A two-dimensional donor with Rashba and Dresselhaus couplings, in a Zeeman field

In effective atomic units, H = ½p² + 2σ_xp_y − σ_yp_x − σ_z − 1/r, with Pauli matrices σ. The Rashba and Dresselhaus constants are 1.5 and 0.5, with x along [110]. Enclose E, the second level with J_z = L_z + σ_z/2 ≡ 1/2 mod 2, in the 2D continuum.

Bounds are rounded outwards (lower ones down, upper ones up). Gaps and percentages come from the printed numbers.

Without the attraction, H₀ has the lowest band ½p² − √((2p_y)² + p_x² + 1²). At its minimum the spin makes an angle with the field whose cosine is 0.25, and the energy is E₀ = −2²/2 − 1²/8 = −2.125.

Giving 0.125p² to the attraction puts its second level in this sector, n = 3/2, at −(2/9)/0.25. Then the band of H₀ − 0.125p² starts at −2²/1.5 − 0.75·1²/8 = −265/96. Together, E ≥ −3.6494.

To prove E ≥ ε, show that H − ε has at most one negative eigenvalue. For a share t of the kinetic energy, write H − ε = [t(p² + λ²)/2 − 1/r] + W. The bracket is diagonal in the Sturmians, which are Coulomb functions with the common exponent λ and ⟨1/r⟩ = 1. Its entries are tλn − 1, with n = radial nodes + |m| + ½, so only the first few are negative. If W ≥ 0, then W ≥ WP(PWP)⁻¹PW for any projector P (Aronszajn), and with P on a few Sturmians that leaves a finite matrix.

Now P takes all Sturmians with n ≤ N. The upper bound is Rayleigh–Ritz's in the same shells, with its own λ, and both are checked in interval arithmetic.
N | functions | λ | t | lower | upper | gap/binding | seconds, given λ
3/2 | 4 | 2.2 | 0.22 | −3.20 | −1.2 | 6.1 | 0.01
5/2 | 9 | 2.2 | 0.16 | −2.91 | −1.86 | 3.2 | 0.01
9/2 | 25 | 2.2 | 0.11 | −2.63 | −2.26 | 1.1 | 0.01
13/2 | 49 | 2.2 | 0.087 | −2.525 | −2.393 | 0.40 | 0.01
19/2 | 100 | 2.2 | 0.075 | −2.465 | −2.439 | 0.080 | 0.02
27/2 | 196 | 2.2 | 0.073 | −2.45212 | −2.45031 | 0.0055 | 0.05
39/2 | 400 | 2.2 | 0.073 | −2.451223 | −2.451196 | 8.3e-5 | 0.2
49/2 | 625 | 2.2 | 0.073 | −2.45121066 | −2.45120998 | 2.1e-6 | 0.5
The binding energy obeys 0.32620998 ≤ E₀ − E ≤ 0.32621066, and relative gaps use its lower end. The earlier lower bound falls short of the best upper one by 367% (shared kinetic energy).

Keeping only the lowest angular momenta, at N = 27/2 and the same λ, with t searched afresh:
max abs(m) | its weight in ψ at N = 49/2 (uncertified) | lower | upper
0 | 0.1233 | −3.8 | −1.2
1 | 0.1500 | −3.14 | −1.92
2 | 0.2502 | −2.88 | −2.18
3 | 0.1288 | −2.72 | −2.29
4 | 0.1733 | −2.63 | −2.366

The best Ritz function's moments (uncertified) are ⟨1/r⟩ ≈ 0.665, ⟨r⟩ ≈ 2.15, ⟨σ_xp_y⟩ ≈ −1.75, ⟨σ_yp_x⟩ ≈ 0.170 and ⟨σ_z⟩ ≈ 0.281.

Other levels, bounded the same way:
sector | level | lower | upper | level − E ≥ | ≤
J_z ≡ −1/2 mod 2 | 1 | −3.96888 | −3.96887 | −1.51768 | −1.51765
J_z ≡ 1/2 mod 2 | 1 | −4.67241 | −4.67240 | −2.22121 | −2.22118

Varying the Zeeman field:
Zeeman field | E₀ | binding at least | at most
0 | −2 | 0.31289 | 0.31295
0.5 | −65/32 | 0.31555 | 0.31561
1 | −2.125 | 0.32620 | 0.32622
2 | −2.5 | 0.38219 | 0.38220
4 | −4 | 0.45237 | 0.45239